Two electrons and a fixed charge of −0.5 in a trap: a lower bound from the local energy, built term by term

Electrons 1 and 2 move around a fixed centre of charge −0.5. Their distances from it are a and b, and from each other u, and ∇ acts on the coordinates of both. A harmonic trap of frequency 1 pulls both towards the centre. E is the ground-state energy. In atomic units
  H = −∇²/2 + V, with V = 1/(2a) + 1/(2b) + 1/u + a²/2 + b²/2.
A large variational calculation gives E ≈ 4.71915 (computed). The task is to prove a lower bound without a basis set.

Use Hylleraas's coordinates s = a + b, t = a − b and u. Let p = ab, and let c = (a² + b² − u²)/(2ab) be the cosine of the angle at the centre. So V = 1/u + s/(2p) + s²/4 + t²/4, and the configurations are |t| ≤ u ≤ s. The lowest state is unique and has no nodes, so it is a function of s, t and u that is even in t. With Δ = ∇²,
  |∇s|² = 2, |∇t|² = 2, |∇u|² = 2, ∇s·∇t = 0, ∇s·∇u = s(1 − c)/u, ∇t·∇u = t(1 + c)/u, Δs = 2s/p, Δt = −2t/p, Δu = 4/u.

The local energy of φ = exp(−S) is
  W = Hφ/φ = V + ΔS/2 − |∇S|²/2.
For any state ψ of this form, integration by parts gives ⟨ψ|H − W|ψ⟩ = ∫|∇ψ − ψ∇φ/φ|²/2 ≥ 0, so E ≥ inf W (Barta's inequality). Here S must be finite inside the region. It may have cusps, but no kink across a surface, which would add a delta function to W. W is concave in the coefficients of S, so optimizing them is a convex problem with one constraint for each configuration, and only a few constraints are active. Adding a multiple of f to S changes W at the rate Δf/2 − ∇S·∇f. It can raise the best bound by at most its coefficient times the sum of these rates, weighted by the active constraints' Lagrange multipliers. Limits are for ε → 0⁺. Where W diverges, the constraint is that its leading coefficient is not negative, and the rates are those of that coefficient. The rates use the printed coefficients. Multipliers and optimized values are only computed. The multipliers add up to 1, apart from those where W diverges, and negligible ones are left out. “Proved” means that W ≥ the bound, with its denominators cleared, was verified rigorously for all configurations by Bernstein subdivision. Proved bounds are rounded down, and the gaps and their percentages come from the bounds and E as printed.

Start with S = αs + βu + γ(a² + b²), for which
  W = (2β + 1)/u + 6γ − β² + (2α + 1)s/(2p) + s²/4 + t²/4 − (α + γa + γb)² − (γa − γb)² − βs(1 − c)(α + γa + γb)/u − βt(1 + c)(γa − γb)/u.
With γ = 0.5, β = −0.2 and α = −0.2, E ≥ 4.531 is proved, which leaves a gap of 0.19 to the computed E.
At the optimum, the active constraints are:
  (1) s = 2.38, t = 0, u = 1.81 (99° apart as seen from the centre): multiplier 1
  (2) s = 1/ε, t = 0, u = 1/ε (both far away, in line on opposite sides of the centre): ε²W → 1/4 − γ², multiplier 2
Constraint (1) lies on t = 0, where
  W = −β²(s² − u²)/s² + 2(2α + 1)/s + (2β + 1)/u + 6γ + s²/4 − (α + βu/s + γs)².

Each new term comes from a scan of simple ones, with constants sized from the variational wave function. Every candidate in turn is added, with all the coefficients roughly optimized, and one is picked by how much of the gap it closes, with a penalty for a long Δf. The other candidates shown are sampled afterwards, favouring those that gain, but leaving out any that beat it or nearly tie. Pairs of the candidates shown are tried too, though some may be skipped. A pair is kept only if it looks clearly better than those tried that include the term picked and have no tiny coefficient. The search also tries dropping a term that it added earlier, or changing any constant in it. These tries are reported only when they are adopted.

Round 1. About 100 candidates are tried for a term δf, including these:
  f = t²/(s + u), Δf = 4/(s + u) − 4t²/(p(s + u)) − 4t²(2 + c)/(u(s + u)²) − 2st²/(p(s + u)²) + 4st²(1 − c)/(u(s + u)³) + 8t²/(s + u)³.
  f = ln(2 + u), Δf = 4/(u(2 + u)) − 2/(2 + u)².
  f = t²u/s², Δf = 4t²(1 + 2c)/(s²u) + 4u/s² + 12t²u/s⁴ − 8t²u/(s²p).
  f = u²/(10 + s²), Δf = 12/(10 + s²) − 8s²(1 − c)/(10 + s²)² − 4u²/(10 + s²)² − 4s²u²/(p(10 + s²)²) + 16s²u²/(10 + s²)³.
  f = ln(20 + s² + t²), Δf = 16(30 + s² + t²)/(20 + s² + t²)².
  f = ln(1 + a) + ln(1 + b), Δf = 2/(a(1 + a)) − 1/(1 + a)² + 2/(b(1 + b)) − 1/(1 + b)².
  f = u²/(20 + s²), Δf = 12/(20 + s²) − 8s²(1 − c)/(20 + s²)² − 4u²/(20 + s²)² − 4s²u²/(p(20 + s²)²) + 16s²u²/(20 + s²)³.
With all the coefficients optimized again:
  f | rates at (1), (2) | weighted sum | best δ | bound
  t²/(s + u) | 0.48, 0 | 0.48 | 0.13 | 4.595
  ln(2 + u) | −0.069, 0 | −0.069 | −1.0 | 4.602
  t²u/s² | 0.64, 0 | 0.64 | 0.069 | 4.576
  u²/(10 + s²) | 0.032, 0 | 0.032 | 0.25 | 4.541
  ln(20 + s² + t²) | 0.12, 0 | 0.12 | 0.84 | 4.623
  ln(1 + a) + ln(1 + b) | −0.21, 0 | −0.21 | −0.54 | 4.630
  u²/(20 + s²) | 0.037, 0 | 0.037 | 0.68 | 4.554
Keep ln(1 + a) + ln(1 + b), so that S = αs + βu + γ(a² + b²) + δ(ln(1 + a) + ln(1 + b)).
With δ = −0.54, γ = 0.495, β = −0.2 and α = 0.04, E ≥ 4.628 is proved, which leaves a gap of 0.091.
At the optimum, the active constraints are:
  (1) s = 1.89, t = 0.07, u = 1.89 (in line on opposite sides of the centre): multiplier 0.65
  (2) s = 3.96, t = 0.04, u = 1.8 (54° apart as seen from the centre): multiplier 0.35
  (3) s = 2 + ε, t = 2, u = 2 (electron 2 at the centre, in line on the same side of the centre): εW → 2α + 2δ + 1, multiplier 0.06

Round 2. About 90 candidates are tried for a term ηf, including these:
  f = u³/s², Δf = 12u(1 + c)/s² + 12u³/s⁴ − 4u³/(s²p).
  f = t⁴/s², Δf = 24t²/s² + 12t⁴/s⁴ − 12t⁴/(s²p).
  f = t²/s, Δf = 4/s + 4t²/s³ − 6t²/(sp).
  f = t²u/s, Δf = 6t²(1 + c)/(su) + 4u/s + 4t²u/s³ − 6t²u/(sp).
  f = ln(2 + u).
With all the coefficients optimized again:
  f | rates at (1), (2), (3) | weighted sum | best η | bound
  u³/s² | −2.1, 0.92, −4 | −1.3 | −0.0059 | 4.635
  t⁴/s² | 0.016, 0.0012, −24 | −1.4 | no gain (meaning under about 1% of what is left to gain)
  t²/s | 1.0, 0.50, −6 | 0.47 | 0.013 | 4.636
  t²u/s | 2.0, 0.91, −12 | 0.90 | no gain
  ln(2 + u) | −0.050, −0.11, 0 | −0.071 | −0.98 | 4.693
Keep ln(2 + u), so that S = αs + βu + γ(a² + b²) + δ(ln(1 + a) + ln(1 + b)) + η ln(2 + u).
With η = −1, δ = −0.53, γ = 0.493, β = 0.031 and α = 0.043, E ≥ 4.691 is proved, which leaves a gap of 0.028.
At the optimum, the active constraints are:
  (1) s = 1.38, t = 0, u = 1.38 (in line on opposite sides of the centre): multiplier 0.37
  (2) s = 3.2, t = 0, u = 3.2 (in line on opposite sides of the centre): multiplier 0.35
  (3) s = 3.58, t = 0, u = 1.32 (43° apart as seen from the centre): multiplier 0.28
Constraint (1) lies on s = u, t = 0, where
  W = (4α + 2β + 3)/u + 6γ + u²/4 + 4δ/(u(1 + 0.5u)) − δ/(1 + 0.5u)² + 2η/(u(2 + u)) − η/(2 + u)² − (α + β + γu + δ/(1 + 0.5u) + η/(2 + u))².

Round 3. About 90 candidates are tried for a term ζf, including these:
  f = t²/(10 + u²), Δf = 4/(10 + u²) − 4t²/(p(10 + u²)) − 4t²(5 + 2c)/(10 + u²)² + 16t²u²/(10 + u²)³.
  f = st²/(3 + s² + t²), Δf = 4s/(3 + s² + t²) − 2st²/(p(3 + s² + t²)) − 32st²/(3 + s² + t²)² − 4s³t²/(p(3 + s² + t²)²) + 4st⁴/(p(3 + s² + t²)²) + 16s³t²/(3 + s² + t²)³ + 16st⁴/(3 + s² + t²)³.
  f = s², Δf = 4 + 4s²/p.
  f = t²/(5 + u²), Δf = 4/(5 + u²) − 4t²/(p(5 + u²)) − 4t²(5 + 2c)/(5 + u²)² + 16t²u²/(5 + u²)³.
  f = t²/(3 + s)², Δf = 4/(3 + s)² − 4t²/(p(3 + s)²) − 4st²/(p(3 + s)³) + 12t²/(3 + s)⁴.
  f = t², Δf = 4 − 4t²/p.
With all the coefficients optimized again:
  f | rates at (1), (2), (3) | weighted sum | best ζ | bound
  t²/(10 + u²) | 0.17, 0.099, 0.17 | 0.15 | 0.084 | 4.7037
  st²/(3 + s² + t²) | 0.56, 0.48, 0.45 | 0.50 | 0.016 | 4.7003
  s² | 9.2, −6.1, −12 | −2.1 | no gain
  t²/(5 + u²) | 0.29, 0.13, 0.30 | 0.24 | 0.069 | 4.7054
  t²/(3 + s)² | 0.10, 0.052, 0.046 | 0.068 | 0.16 | 4.7008
  t² | 2, 2, 2 | 2 | no gain
Keep t²/(5 + u²), so that S = αs + βu + γ(a² + b²) + δ(ln(1 + a) + ln(1 + b)) + η ln(2 + u) + ζt²/(5 + u²).
With ζ = 0.07, η = −1.02, δ = −0.47, γ = 0.497, β = 0.031 and α = 0.009, E ≥ 4.705 is proved, which leaves a gap of 0.014.
At the optimum, the active constraints are:
  (1) s = 2.27, t = 0.92, u = 2.27 (in line on opposite sides of the centre): multiplier 0.73
  (2) s = 3.63, t = 0, u = 0.8 (25° apart as seen from the centre): multiplier 0.21
  (3) s = 3.6, t = 0, u = 3.6 (in line on opposite sides of the centre): multiplier 0.06

Round 4. About 90 candidates are tried for a term κf, including these:
  f = t²/(0.5 + u), Δf = 4/(0.5 + u) − 4t²/(p(0.5 + u)) − 4t²(2 + c)/(u(0.5 + u)²) + 4t²/(0.5 + u)³.
  f = u³/(1 + s)³, Δf = 24u/(1 + s)³ − 18su(1 − c)/(1 + s)⁴ − 6su³/(p(1 + s)⁴) + 24u³/(1 + s)⁵.
  f = u³/s².
  f = t²/(2 + s + u), Δf = 4/(2 + s + u) − 4t²/(p(2 + s + u)) − 4t²(2 + c)/(u(2 + s + u)²) − 2st²/(p(2 + s + u)²) + 4st²(1 − c)/(u(2 + s + u)³) + 8t²/(2 + s + u)³.
  f = ln(3 + s² + t²), Δf = 8(9 + 2s² + 2t²)/(3 + s² + t²)².
  f = su, Δf = 2s(3 − c)/u + 2su/p.
  f = t²/(1 + s), Δf = 4/(1 + s) − 4t²/(p(1 + s)) − 2st²/(p(1 + s)²) + 4t²/(1 + s)³.
With all the coefficients optimized again:
  f | rates at (1), (2), (3) | weighted sum | best κ | bound
  t²/(0.5 + u) | −0.400, 1.54, 0.488 | 0.061 | 0.011 | 4.7060
  u³/(1 + s)³ | −0.49, 0.10, −0.41 | −0.36 | −0.026 | 4.7111
  u³/s² | −3.0, 0.75, −3.5 | −2.2 | −0.0049 | 4.7116
  t²/(2 + s + u) | −0.21, 0.31, 0.22 | −0.075 | −0.013 | 4.7059
  ln(3 + s² + t²) | 0.12, −0.87, −0.79 | −0.14 | −0.016 | 4.7065
  su | 2.5, 7.7, −13 | 2.7 | 0.0028 | 4.7089
  t²/(1 + s) | −0.46, 0.43, 0.43 | −0.22 | −0.0068 | 4.7062
Keep u³/s², so that S = αs + βu + γ(a² + b²) + δ(ln(1 + a) + ln(1 + b)) + η ln(2 + u) + ζt²/(5 + u²) + κu³/s².
With κ = −0.005, ζ = 0.08, η = −1.07, δ = −0.493, γ = 0.4953, β = 0.04725 and α = 0.0202, E ≥ 4.7113 is proved, which leaves a gap of 0.0079.

So far, S = 0.0202s + 0.04725u + 0.4953(a² + b²) − 0.493(ln(1 + a) + ln(1 + b)) − 1.07 ln(2 + u) + 0.08t²/(5 + u²) − 0.005u³/s²
gives E ≥ 4.7113. The gap is 4.2% of the first one. Optimized, all the terms give 4.7116, and leaving out one that was added earlier would give:
  without ln(1 + a) + ln(1 + b): 4.652
  without ln(2 + u): 4.641
  without t²/(5 + u²): 4.696

The search went further. Those steps are left out, as each gained little or was not proved, but they did lead to a better bound. The best one proved is E ≥ 4.712, which leaves a gap of 0.0072, and comes from
  S = 0.0117s + 0.077u + 0.4968(a² + b²) − 0.484(ln(1 + a) + ln(1 + b)) − 1.14 ln(2 + u) + 0.074t²/(5 + u²) − 0.004u³/s² − 0.04u²/(10 + s).